Ground state of 3 logarithmic charges on the half-line x > −6 beside 2 fixed charges

3 classical unit charges move on the half-line x > −6, with the pair energy −ln|x − x′|. Each also has the energy U(x) = (1/2)x − (1/2) ln|x + 6| − ln|x|, from a uniform field, a charge 1/2 fixed at −6 and a charge 1 fixed at 0. Find the lowest energy E₀, and how many charges lie on each side of 0.

Bounds, including the cost of any other n, are rounded outwards (lower ones down, upper ones up). Gaps come from the printed bounds.

With the order fixed, and the number n of charges left of 0, every term is convex, so the energy lies above its tangent plane and a stationary point is that sector's minimum. Following Stieltjes, let y = Π(x − x_i). The force on x_i from the other mobile charges is y″/(2y′), and must equal U′ = 1/2 − (1/2)/(x + 6) − 1/x. So (x² + 6x)y″ + (−x² − 3x + 12)y′ vanishes at all 3 zeros of y, and is a multiple of y. The leading power fixes the factor as −3x + λ, with λ still free.

Moving −3xy to the left leaves a tridiagonal eigenvalue problem for λ:
1 ↦ 3x
x ↦ 2x² − 3x + 12
x² ↦ x³ − 4x² + 36x
x³ ↦ −3x³ + 72x²
The leading minors of λ minus this matrix, by the three-term recursion, are
λ
λ² + 3λ − 36
λ³ + 7λ² − 96λ − 144
λ⁴ + 10λ³ − 147λ² − 648λ + 2160

The last has 4 real roots. Each gives a y with a different n, as isolating its zeros in interval arithmetic shows, so every sector is covered. Σx and E use the unrounded zeros.
λ | Σx | zeros | n | E, at least
−16.111 | 13.111 | 1.053, 3.652, 8.406 | 0 | −4.8738
−5.918 | 2.918 | −5.447, 1.917, 6.448 | 1 | −10.7334
2.337 | −5.337 | −5.641, −4.019, 4.323 | 2 | −13.154258
9.692 | −12.692 | −5.726, −4.545, −2.421 | 3 | −12.7821
Each sector attains its E, so −13.154258 ≤ E₀ ≤ −13.154257, with n = 2. Any other n costs at least 0.37 more. For n = 2, y ≈ x³ + 5.337x² − 19.09x − 98.01.

Cluster bounds, for comparison. Averaging over all subsets of m charges, E is 6/(m(m − 1)) times the mean energy of a subset in the weaker field tU, with t = (m − 1)/2. The same equation gives a subset's minimum. The last column is the gap per pair, relative to the unit coupling.
m | t | best positions | minimum | factor | lower bound | gap
2 | 1/2 | −5.44, 4.136 | −4.57608 | 3 | −13.729 | 19%